The anatomy of a DQG certificate for H₂SiF⁻, (8e, 7o)

The model geometry is Cs, with these bond lengths in Å: Si–F 1.71; each Si–H 1.57. Angles: H1–Si–H2 90°, H1–Si–F 99°. H is the Coulomb Hamiltonian of 8 electrons in the 7 natural orbitals of a ¹A′ CASSCF/cc-pVDZ solution, with 9 inner orbitals (7 a′, 2 a″) kept full. This finite model is defined by its integrals in double precision, and its lower bounds say nothing about the continuum.

Orbitals (Cs labels; main atomic weights; outer means beyond the valence shells):
1 (a′): F 2s
2 (a′), 3 (a″): F 2p
4 (a′): σ(Si–F); F 2p 79%, Si 3p 13%
5 (a′): partly outer F p
6 (a″), 7 (a′): outer F p

The determinant Φ with occupations |2222000⟩ lies at −389.5455 hartree. E is H's lowest singlet eigenvalue, in millihartree (mEh) from there, and −E will be called the correlation energy. Which spin and symmetry blocks of the D, Q and G conditions carry the lower bound, and which squares hold its slack?

Energy bounds are rounded outwards (lower ones down, upper ones up). The gaps and percentages that follow come from the printed numbers, except the channels' shares in Φ and Ψ, which are rounded to add up to 100%.

⟨H⟩ is linear in the one- and two-electron density matrices (the moments), so its minimum under conditions that every state obeys is a lower bound, here certified in interval arithmetic. The minimizing moments are called the optimum. With annihilators a, occupations n = a†a and their total N, ⟨B†B⟩ ≥ 0 for any linear combination B of monomials aa (D), a†a† (Q) or a†a (G). For aaa (T1) or a†aa (T2), the three-electron terms cancel in ⟨B†B + BB†⟩ ≥ 0. T2′ is ⟨B†B + CC†⟩ ≥ 0, where C is of type a†aa and B adds single annihilators to it. The moments are spin-invariant, and obey the sum rules ⟨X(N − 8)⟩ = ⟨XS_z⟩ = 0 for X = 1 or a†a. So the 8 electrons form 10 singlet and 18 triplet pairs, and the 6 holes 6 and 9. The singlet operators are P(p,q) = (a_p↑a_q↓ + a_q↑a_p↓)/√2, P(p,p) = a_p↑a_p↓ and C(p,q) = (a†_p↑a_q↑ + a†_p↓a_q↓)/√2, and the triplets are represented by R(p,q) = a_p↑a_q↑ and M(p,q) = a†_p↑a_q↓. Each condition thus splits into a singlet and a triplet channel, which are matrices with a row for each operator.

Full CI (260 ¹A′ functions) gives a state Ψ with the leading weights |2222000⟩ 0.974, |2211110⟩ 0.0054, |2121101⟩ 0.0051, |2112011⟩ 0.0048, |2220200⟩ 0.0044, |2202020⟩ 0.0029 and occupations 1.999, 1.984, 1.983, 1.980, 0.021, 0.017, 0.016. Ψ proves E ≤ −95.3059 and is numerically exact, so a lower bound's gap to that is its own slack. DQG gives E ≥ −97.181 in 0.2 s, a gap of 1.8751 mEh, or 2.0% of the correlation energy.

The multipliers found write H − L = Σ w B†B, with L the bound and w ≥ 0 in mEh, up to the sum rules and the spin average. So in Φ the squares add up to −L = 97.181 mEh. These are the largest, with the leading terms of each normalized B (all such details are uncertified).
block | terms of B that annihilate Φ | its other terms | w | ⟨B†B⟩ in Φ | product
G singlet A′ | 0.57 C(2,7) − 0.56 C(4,5) + 0.56 C(3,6) + … | −0.12 C(5,4) + 0.11 C(6,3) + 0.11 C(7,2) + … | 2064 | 0.038 | 78.4
G triplet A′ | 0.59 M(2,7) + 0.57 M(3,6) − 0.48 M(4,5) + … | 0.05 M(5,4) − 0.05 M(6,3) − 0.04 M(7,2) − 0.01 M(5,1) | 1472 | 0.0065 | 9.57
D singlet A′ | 0.60 P(5,5) + 0.57 P(7,7) + 0.56 P(6,6) + … | 0.05 P(4,4) + 0.04 P(3,3) + 0.04 P(2,2) + 0.02 P(1,1) | 518 | 0.0058 | 3.00
Q singlet A′ | 0.50 P†(2,2) + 0.50 P†(4,4) + 0.49 P†(3,3) + … | 0.04 P†(5,5) + 0.03 P†(6,6) + 0.03 P†(7,7) | 578 | 0.0038 | 2.20
That is 96% of the sum.

In Ψ they add up to the gap, and the bound would be exact if every B annihilated Ψ. These are the largest there.
block | terms of B that annihilate Φ | its other terms | w | ⟨B†B⟩ in Ψ | product
G singlet A′ | 0.57 C(2,7) − 0.56 C(4,5) + 0.56 C(3,6) + … | −0.12 C(5,4) + 0.11 C(6,3) + 0.11 C(7,2) + … | 2064 | 0.00021 | 0.433
G singlet A′ | 0.77 C(4,5) + 0.57 C(2,7) + 0.21 C(3,6) + … | −0.04 C(4,4) + 0.02 C(2,2) + 0.02 C(3,3) + … | 713 | 0.00017 | 0.121
G triplet A′ | 0.88 M(1,1) − 0.27 M(1,4) − 0.21 M(5,5) + … | none above 0.01 | 2303 | 0.000053 | 0.122
G singlet A″ | 0.70 C(4,6) − 0.64 C(3,5) − 0.21 C(1,6) + … | −0.01 C(6,1) + … | 714 | 0.00017 | 0.121
That is 43% of the sum.

Each channel's share of those two sums, over all its squares before rounding, and the bound without it:
channel | rows | in Φ | in Ψ | E ≥ without it | factor on the gap
D singlet | 28 | 3% | 2% | −99.31 | ×2.14
D triplet | 21 | < 1% | 1% | −97.184 | ×1.00
Q singlet | 28 | 5% | 12% | −104.38 | ×4.84
Q triplet | 21 | < 1% | 4% | −97.73 | ×1.29
G singlet | 49 | 82% | 68% | −562 | ×249
G triplet | 49 | 10% | 13% | −102.99 | ×4.10

Without the G singlet, the optimum violates G, for example on orbitals 3 [F 2p], 4 [σ(Si–F)], 5 [partly outer F p] and 6 [outer F p]. Take B₁ = a†₅↓a₄↓, B₂ = a†₆↓a₃↓ and B₃ = a†₄↑a₅↑.
rounded mean of | Ψ | optimum
B₁†B₁ = n₄↓(1−n₅↓) = n₄↓ − n₄↓n₅↓ | 0.989 | 0.939
B₂†B₂ = n₃↓(1−n₆↓) = n₃↓ − n₃↓n₆↓ | 0.991 | 0.938
B₃†B₃ = (1−n₄↑)n₅↑ = n₅↑ − n₄↑n₅↑ | 0.010 | 0.061
B₁†B₂ = a†₄↓a₅↓a†₆↓a₃↓ = −a†₄↓a†₆↓a₅↓a₃↓ | −0.007 | 0.000
B₁†B₃ = a†₄↓a₅↓a†₄↑a₅↑ = a†₄↑a†₄↓a₅↓a₅↑ | −0.067 | −0.239
B₂†B₃ = a†₃↓a₆↓a†₄↑a₅↑ = −a†₃↓a†₄↑a₆↓a₅↑ | 0.042 | 0.239
For B = B₁ − B₂ + 3B₃, the last column gives ⟨B†B⟩ = 0.939 + 0.938 + 9×0.061 − 2×0.000 − 6×0.239 − 6×0.239 = −0.442, against 1.430 in Ψ.

Without the Q singlet, the optimum violates Q, for example on orbitals 3 [F 2p] and 6 [outer F p]. Take B₁ = a†₆↑a†₆↓ and B₂ = a†₃↑a†₃↓.
rounded mean of | Ψ | optimum
B₁†B₁ = (1−n₆↑)(1−n₆↓) = 1 − n₆↑ − n₆↓ + n₆↑n₆↓ | 0.9863 | 0.9861
B₂†B₂ = (1−n₃↑)(1−n₃↓) = 1 − n₃↑ − n₃↓ + n₃↑n₃↓ | 0.0032 | 0.0025
B₁†B₂ = a₆↓a₆↑a†₃↑a†₃↓ = a†₃↑a†₃↓a₆↓a₆↑ | −0.0544 | −0.0634
In the last column the cross term's size exceeds the Cauchy–Schwarz limit √(0.9861×0.0025) = 0.0497. For B = B₁ + 12B₂, ⟨B†B⟩ = 0.9861 + 144×0.0025 − 24×0.0634 = −0.1755, against 0.1415 in Ψ.

Without the G triplet, the optimum violates G, for example on orbitals 3 [F 2p], 4 [σ(Si–F)], 5 [partly outer F p] and 6 [outer F p]. Take B₁ = a†₆↑a₃↓, B₂ = a†₅↑a₄↓ and B₃ = a†₄↑a₅↓.
rounded mean of | Ψ | optimum
B₁†B₁ = n₃↓(1−n₆↑) = n₃↓ − n₃↓n₆↑ | 0.9864 | 0.9864
B₂†B₂ = n₄↓(1−n₅↑) = n₄↓ − n₄↓n₅↑ | 0.9844 | 0.9844
B₃†B₃ = (1−n₄↑)n₅↓ = n₅↓ − n₄↑n₅↓ | 0.0049 | 0.0071
B₁†B₂ = a†₃↓a₆↑a†₅↑a₄↓ = −a†₃↓a†₅↑a₆↑a₄↓ | −0.0014 | −0.0019
B₁†B₃ = a†₃↓a₆↑a†₄↑a₅↓ = −a†₃↓a†₄↑a₆↑a₅↓ | −0.0107 | −0.0286
B₂†B₃ = a†₄↓a₅↑a†₄↑a₅↓ = −a†₄↑a†₄↓a₅↓a₅↑ | 0.0672 | 0.0847
For B = B₁ − 2B₂ + 22B₃, the last column gives ⟨B†B⟩ = 0.9864 + 4×0.9844 + 484×0.0071 + 4×0.0019 − 44×0.0286 − 88×0.0847 = −0.3440, against 0.9168 in Ψ.

Without the D singlet, the optimum violates D, for example on orbitals 4 [σ(Si–F)] and 5 [partly outer F p]. Take B₁ = a₄↓a₄↑ and B₂ = a₅↓a₅↑.
rounded mean of | Ψ | optimum
B₁†B₁ = n₄↑n₄↓ | 0.9845 | 0.9851
B₂†B₂ = n₅↑n₅↓ | 0.0049 | 0.0048
B₁†B₂ = a†₄↑a†₄↓a₅↓a₅↑ | −0.0672 | −0.0751
In the last column the cross term's size exceeds the Cauchy–Schwarz limit √(0.9851×0.0048) = 0.0688. For B = B₁ + 11B₂, ⟨B†B⟩ = 0.9851 + 121×0.0048 − 22×0.0751 = −0.0863, against 0.0990 in Ψ.

Without the Q triplet, the optimum violates Q, for example on orbitals 3 [F 2p], 4 [σ(Si–F)], 5 [partly outer F p] and 6 [outer F p]. Take B₁ = a†₃↑a†₆↑ and B₂ = a†₄↑a†₅↑.
rounded mean of | Ψ | optimum
B₁†B₁ = (1−n₃↑)(1−n₆↑) = 1 − n₃↑ − n₆↑ + n₃↑n₆↑ | 0.00033 | 0.00027
B₂†B₂ = (1−n₄↑)(1−n₅↑) = 1 − n₄↑ − n₅↑ + n₄↑n₅↑ | 0.00029 | −0.00001
B₁†B₂ = a₆↑a₃↑a†₄↑a†₅↑ = a†₄↑a†₅↑a₆↑a₃↑ | 0.00017 | 0.00020
The last column's −0.00001 for B₂ is already impossible, and the cross term makes it worse. For B = B₁ − B₂, ⟨B†B⟩ = 0.00027 − 0.00001 − 2×0.00020 = −0.00014, against 0.00028 in Ψ.

Dropping a single symmetry block of G gives these lower bounds, and factors on the gap.
symmetry | rows | singlet | triplet
A′ | 29 | −562 (×249) | −102.98 (×4.09)
A″ | 20 | −102.29 (×3.72) | −97.201 (×1.01)

Adding three-index channels to DQG, one at a time:
added | rows | E ≥ | gap closed | seconds
T1 doublet | 112 | −96.832 | 19% | 0.3
T1 quartet | 35 | −97.144 | 2.0% | 0.2
T2′ doublet | 350 | −95.4827 | 91% | 2.0
T2′ quartet | 147 | −96.622 | 30% | 0.6
all four | 644 | −95.4827 | 91% | 2.7